59 electrons in a three-dimensional parabolic dot

N = 59 electrons have H = Σ½(pᵢ² + rᵢ²) + ΣV(rᵢⱼ) on ℝ³, in oscillator units, with V = 2/r for each of 1711 pair distances r. This is Hooke's atom with ω = 1/4 in atomic units. E is the ground-state energy.

Bounds are rounded outwards (lower ones down, upper ones up), and the constants in the tangent bound in the safe direction. Gaps come from the printed numbers.

Filling shells gives 2 × 1.5 + 6 × 2.5 + 12 × 3.5 + 20 × 4.5 + 19 × 5.5 = 254.5 for V = 0, of which 253 is internal. Keeping fractions x of the internal kinetic energy and y of the trap leaves 253√(xy).

Tangent: convexity in r² gives 1/r ≥ 3/(2 × 5.1) − r²/(2 × 5.1³). Over 1711 pairs that uses 59 × 2/5.1³ ≤ 0.889553 of the trap, so E ≥ 1.5 + 253√0.110447 + 5133/5.1, at least 1092.05.

Pairs: give them 0.4 of the kinetic energy and 0.93 of the trap, as 0.8p²/59 + 0.93r²/118 + 2/r each. Its levels are certified to be at least 0.6150 if even and 0.6161 if odd, and the Young diagram [2²⁹,1] allows the most even pairs, (1711 − 812)/2 = 449.5. So E ≥ 1.5 + 253√(0.6 × 0.07) + 449.5 × 0.6150 + 1261.5 × 0.6161 ≥ 1107.00. Giving them everything, as Hall and Post do, yields 1102.25.

Onsager: centre a countercharge 59 on the centre of mass, ρ = 0, filling a ball of radius 5.05. Its potential is at least 88.5(1 − ρ²/76.5075)/5.05, and its self-energy is 2088.6/5.05. Spreading each electron in a ball of radius 5.05/∛59 costs at most 0.9∛59/5.05. As field energy is positive, ΣV + 0.91624 × ½Σρᵢ² ≥ 2 × (620.376 − 40.934) up to rounding, so E ≥ 1.5 + 253√0.08376 + 1158.884, at least 1233.60.

From above, average the C(30, 19) determinants of least quanta at internal frequency Ω. By relative quanta q, with 1/r in units of √(Ω/2π):
q | pairs | ⟨1/r⟩ | product
0 | 319091/3712 | 2 | 171.924
1 | 102609/232 | 4/3 | 589.707
2 | 5070/29 | 7/6 | 203.966
3 | 458295/928 | 1 | 493.852
4 | 245165/1856 | 11/12 | 121.085
5 | 123921/464 | 5/6 | 222.559
6 | 11473/232 | 25/32 | 38.635
7 | 56259/928 | 35/48 | 44.205
8 | 17955/3712 | 133/192 | 3.351
The sum is 1889.284, so the energy is 1.5 + 126.5(Ω + 1/Ω) + 1507.431√Ω, and Ω = 0.29 gives E ≤ 1286.17.

Relative to the shift 1286.17 − 254.5, the gaps are 19% for the tangent, 17% for pairs and 5.1% for Onsager, so 1233.60 ≤ E ≤ 1286.17.

For other N:
N | free | tangent point | tangent bound | radius | Onsager | Ω | upper
29 | 100.5 | 4.1 | 337.98 | 4.1 | 371.01 | 0.36 | 393.95
58 | 249 | 5.1 | 1061.54 | 5.05 | 1198.51 | 0.29 | 1250.13
60 | 260 | 5.15 | 1122.65 | 5.1 | 1269.01 | 0.29 | 1322.64
118 | 633 | 6.35 | 3439.46 | 6.3 | 3964.09 | 0.23 | 4082.08